Bosons at fillings 1, 3 and 10 of the n = 1 Landau level, above a metal gate

Spinless bosons on the infinite plane are confined to the n = 1 Landau level, with ν particles per flux quantum. Lengths are in magnetic lengths. A metal plane at distance 8 gives each charge an opposite image. The pair potential is v(r) = 1/r − 1/√(r² + 256), with transform v̂(k) = 2π(1 − exp(−16k))/k. The level's form factor is F = 1 − (1/2)x, with x = k². We bound ε, the least interaction energy per particle less the uniform mean field, in this projected model.

Bounds are rounded outwards: lower ones and their terms down, and upper ones (the trial states' energies) up. Gaps and percentages come from the printed numbers.

The guiding centres Rⱼ have a structure factor s = ⟨|Σⱼ exp(ik·Rⱼ)|²⟩/N ≥ 0, averaged over angles and without the mean density's peak. Write x = k² and [f] = ∫s f exp(−x/2) dx. A particle has on average aₘ = 2ν − 2(−1)ᵐ + [Lₘ] ≥ 0 partners of relative angular momentum m, with Laguerre's Lₘ(x). The statistics make aₘ = 0 for odd m. With U = (1 − (1/2)x)² v̂/(4π), ε = ε₀ + [U]/2, where ε₀ = −½∫U exp(−x/2) dx = −0.4391, rounded down. Since s ≥ 0, any W ≤ U has [W] ≤ [U]. A certificate is a W whose moment the constraints bound from below. Interval arithmetic proves each inequality for all x > 0.

ν = 1.
W = −0.051L₁ + 0.069L₂ + 0.004L₃ = 0.022 − 0.099x + 0.081x²/2 − 0.004x³/6 ≤ U

x | 0.5 | 1 | 2 | 2.8 | 4 | 7 | 10 | 17.2
U | 0.3977 | 0.1250 | 0 | 0.0478 | 0.2500 | 1.181 | 2.530 | 6.964
W | −0.0175 | −0.0372 | −0.0193 | 0.0477 | 0.2313 | 1.085 | 2.415 | 6.908

So [W] = 0.232 − 0.044ν + 0.069a₂, and ε ≥ −0.4391 + 0.0940 = −0.3451.

ν = 3.
W = −0.0347L₁ + 0.0412L₂ − 0.0072L₃ + 0.0013L₅ = 0.0006 − 0.0326x + 0.0326x²/2 − 0.0058x³/6 + 0.0065x⁴/24 − 0.0013x⁵/120 ≤ U

x | 0.5 | 1 | 2.2 | 4 | 7 | 10 | 15.7
U | 0.3977 | 0.1250 | 0.0034 | 0.2500 | 1.181 | 2.530 | 5.921
W | −0.0117 | −0.0164 | 0.0033 | 0.1274 | 0.7077 | 1.963 | 5.887

So [W] = 0.1636 − 0.0012ν + 0.0412a₂, and ε ≥ −0.4391 + 0.0800 = −0.3591.

ν = 10.
W = −0.011L₁ + 0.018L₂ − 0.016L₃ + 0.002L₅ = −0.007 + 0.013x − 0.01x²/2 − 0.004x³/6 + 0.01x⁴/24 − 0.002x⁵/120 ≤ U

x | 0.5 | 1 | 2 | 4 | 7 | 10 | 16.7
U | 0.3977 | 0.1250 | 0 | 0.2500 | 1.181 | 2.530 | 6.610
W | −0.0018 | 0.0007 | −0.0002 | 0.0119 | 0.3306 | 1.456 | 6.470

So [W] = 0.086 + 0.014ν + 0.018a₂, and ε ≥ −0.4391 + 0.1130 = −0.3261.

From above, a condensate with one vortex in each cell of area 2π has ε = νΣU(G²) exp(−G²/2), over nonzero reciprocal vectors. The triangular lattice's first shells, of six each, have G² = 4π/√3 times 1, 3 and 4, where U = 1.282, 10.47 and 16.94. The table sums all shells, unrounded, and its rectangular lattice is the best of 93 shapes tried.

State | ν = 1 | ν = 3 | ν = 10
triangular vortex lattice | 0.206 | 0.617 | 2.057
square vortex lattice | 0.188 | 0.564 | 1.878
rectangular vortex lattice, sides 1 : √7 | 0.053 | 0.159 | 0.528

Optimized lower bounds follow, first from the pair constraints up to a given m, and last with one group of them left out.

Constraints | ν = 1 | ν = 3 | ν = 10 | Time
s ≥ 0 alone | −0.440 | −0.440 | −0.440 | –
m ≤ 1 | −0.440 | −0.440 | −0.440 | 0.03 s
m ≤ 3 | −0.345 | −0.376 | −0.411 | 0.06 s
m ≤ 5 | −0.345 | −0.359 | −0.322 | 0.07 s
m ≤ 7 | −0.344 | −0.359 | −0.322 | 0.07 s
m ≤ 11 | −0.343 | −0.354 | −0.310 | 0.07 s
m ≤ 15 | −0.343 | −0.353 | −0.309 | 0.2 s
m ≤ 19 | −0.343 | −0.353 | −0.309 | 0.2 s
m ≤ 19 without the statistics' zeros | −0.440 | −0.440 | −0.440 | –
m ≤ 19 without aₘ ≥ 0 | −0.420 | −0.401 | −0.333 | –

With gaps relative to |ε₀|:
At ν = 1, −0.343 ≤ ε ≤ 0.053 (90%).
At ν = 3, −0.353 ≤ ε ≤ 0.159 (117%).
At ν = 10, −0.309 ≤ ε ≤ 0.528 (191%).

The first amplitudes at the relaxations' optima are uncertified, and 0 means under 0.0005.

m | 0 | 2 | 4 | 6
pseudopotential Vₘ | 0.548 | 0.389 | 0.204 | 0.151
ν = 1: aₘ with pair constraints | 2.29 | 0 | 9.99 | 4.76
in the best trial state | 3.26 | 2.02 | 5.52 | 7.21
ν = 3: aₘ with pair constraints | 10.45 | 0 | 20.56 | 19.57
in the best trial state | 9.77 | 6.05 | 16.55 | 21.64
ν = 10: aₘ with pair constraints | 40.10 | 0 | 53.48 | 69.97
in the best trial state | 32.56 | 20.17 | 55.16 | 72.12